Deep tunnelling of CD₃ in 2-iodopropene

The CD₃ group of 2-iodopropene (SMILES C=C(C)I) turns about its C–C bond. In cm⁻¹, on 2π-periodic functions,

H = −2.76 d²/dφ² + V, V = 927(1 − cos 3φ)/2 − 10(1 − cos 6φ)/2.

V was fitted to MP2/def2-TZVP energies along a relaxed scan, and F = 2.76 comes from the reduced moment of inertia; the rounded numbers define H.

The ground state, of energy E₀, has period 2π/3. The lowest level whose state gains a phase exp(2πi/3) over that angle lies higher by δ. Bound δ without subtracting two energies. All claims are about this model, not about experiment.

Bounds on E₀, δ and the integrals M and R are rounded outwards (lower ones down, upper ones up), but the tabulated q± and ψ± to the nearest. Ratios, percentages and bounds on δ come from the printed numbers.

Put θ = 3φ, let ψ be the ground state, and write M = ∫ψ² dθ and R = ∫ψ⁻² dθ over one period. Write the other state as fψ, with f(θ + 2π) = exp(2πi/3)f(θ). Then δ = min 24.84∫ψ²|f′|²/∫ψ²|f|². Over any period f changes by √3|f|, so by Cauchy–Schwarz 3|f|² ≤ R∫ψ²|f′|², and δ ≥ 74.52/(MR). Since 4·10 < 927, V rises all the way from θ = 0 to π, and ψ falls. Now try f = 1 + (exp(2πi/3) − 1)t, with t(θ) = R⁻¹∫₀^θ ψ⁻². It has |f|² = 1 − 3t(1 − t), and ψ²t ≤ θ/R up to π, so ∫ψ²|f|² ≥ M − 3π²/R and δ ≤ 74.52/(MR − 3π²).

A rough E₀ is enough. With c = cos θ, exp(2.87c) has local energy 248.8954 − 392.2092c + 214.6046c² ≥ 69.6, which is Barta's lower bound. The state cos^12(θ/2) has ⟨c⟩ = 12/13 and energy 24.84·12²/92 + 927/26 − 10·25/(13·14) ≈ 38.88 + 35.65 − 1.37. So 69.6 ≤ E₀ ≤ 73.2.

Start at the barrier top with ψ = 1, ψ′ = 0, and follow ψ″ = qψ, q = (V − E₀)/24.84, into the well. By Sturm's comparison a larger q makes ψ larger. On 4 steps of 45°, use q₊ = (max V − 69.6)/24.84 or q₋ = (min V − 73.2)/24.84, with values of ψ± at each step's end:

θ | V | q₋ | q₊ | ψ₋ | ψ₊
180° to 135° | 927.0 to 786.2 | 28.71 | 34.52 | 33.6 | 50.5
135° to 90° | 786.2 to 453.5 | 15.31 | 28.85 | 860 | 3590
90° to 45° | 453.5 to 130.8 | 2.317 | 15.45 | 4870 | 93100
45° to 0° | 130.8 to 0.0 | −2.947 | 2.462 | held | 539000

The first entries are cosh(5.358π/4) and cosh(5.875π/4). ψ₋ is held constant from the step on which it would turn down, since the true ψ keeps rising. Integrating exactly, M ≤ 2∫ψ₊² ≤ 1.52×10¹¹ and R ≤ 2∫ψ₋⁻² ≤ 0.374, which already proves δ ≥ 1.31×10⁻⁹ cm⁻¹. The table refines the steps, and its starred rows use 72.83 ≤ E₀ ≤ 72.831, from 13 plane waves and a Schur complement.

steps | M | R | δ | upper/lower | time
4 | [4.98×10⁷, 1.52×10¹¹] | [0.340, 0.374] | [1.31×10⁻⁹, 4.41×10⁻⁶] | 3400 | 1 ms
20 | [2.04×10⁹, 1.07×10¹⁰] | [0.3407, 0.3432] | [2.02×10⁻⁸, 1.08×10⁻⁷] | 5.3 | 2 ms
100 | [3.84×10⁹, 5.85×10⁹] | [0.34100, 0.34200] | [3.72×10⁻⁸, 5.70×10⁻⁸] | 1.53 | 7 ms
500 | [4.35×10⁹, 5.17×10⁹] | [0.34109, 0.34188] | [4.21×10⁻⁸, 5.03×10⁻⁸] | 1.19 | 40 ms
2500 | [4.46×10⁹, 5.05×10⁹] | [0.34111, 0.34186] | [4.31×10⁻⁸, 4.90×10⁻⁸] | 1.14 | 200 ms
2500* | [4.515×10⁹, 4.573×10⁹] | [0.341768, 0.341780] | [4.767×10⁻⁸, 4.830×10⁻⁸] | 1.013 | 200 ms
20000* | [4.5402×10⁹, 4.5474×10⁹] | [0.3417732, 0.3417748] | [4.7947×10⁻⁸, 4.8025×10⁻⁸] | 1.0016 | 1.4 s

At 2500 steps the rough E₀ accounts for 90% of ln(upper/lower). In the end E₀ is known to 0.001 cm⁻¹ and δ to 7.8×10⁻¹¹, or 0.16% of itself; subtraction would need both levels to 13 digits (uncertified, it gives 4.7986×10⁻⁸). Half a tunnelling period of the CD₃ group in 2-iodopropene is about 0.00035 s. Mathieu's deep-well formula 149.04·√(2/π)·s^(3/4)·exp(−4√s), with s = 927/24.84 ≈ 37.3188 and the term −10(1 − cos 6φ)/2 ignored, gives 4.38×10⁻⁸, or 0.914 times the lower bound.

Gaps and ratios use the printed bounds unless stated. Intermediate decimals and uncertified values are each rounded from full precision. The final bounds are the row with 20000 steps, and the worked staircase is the first row.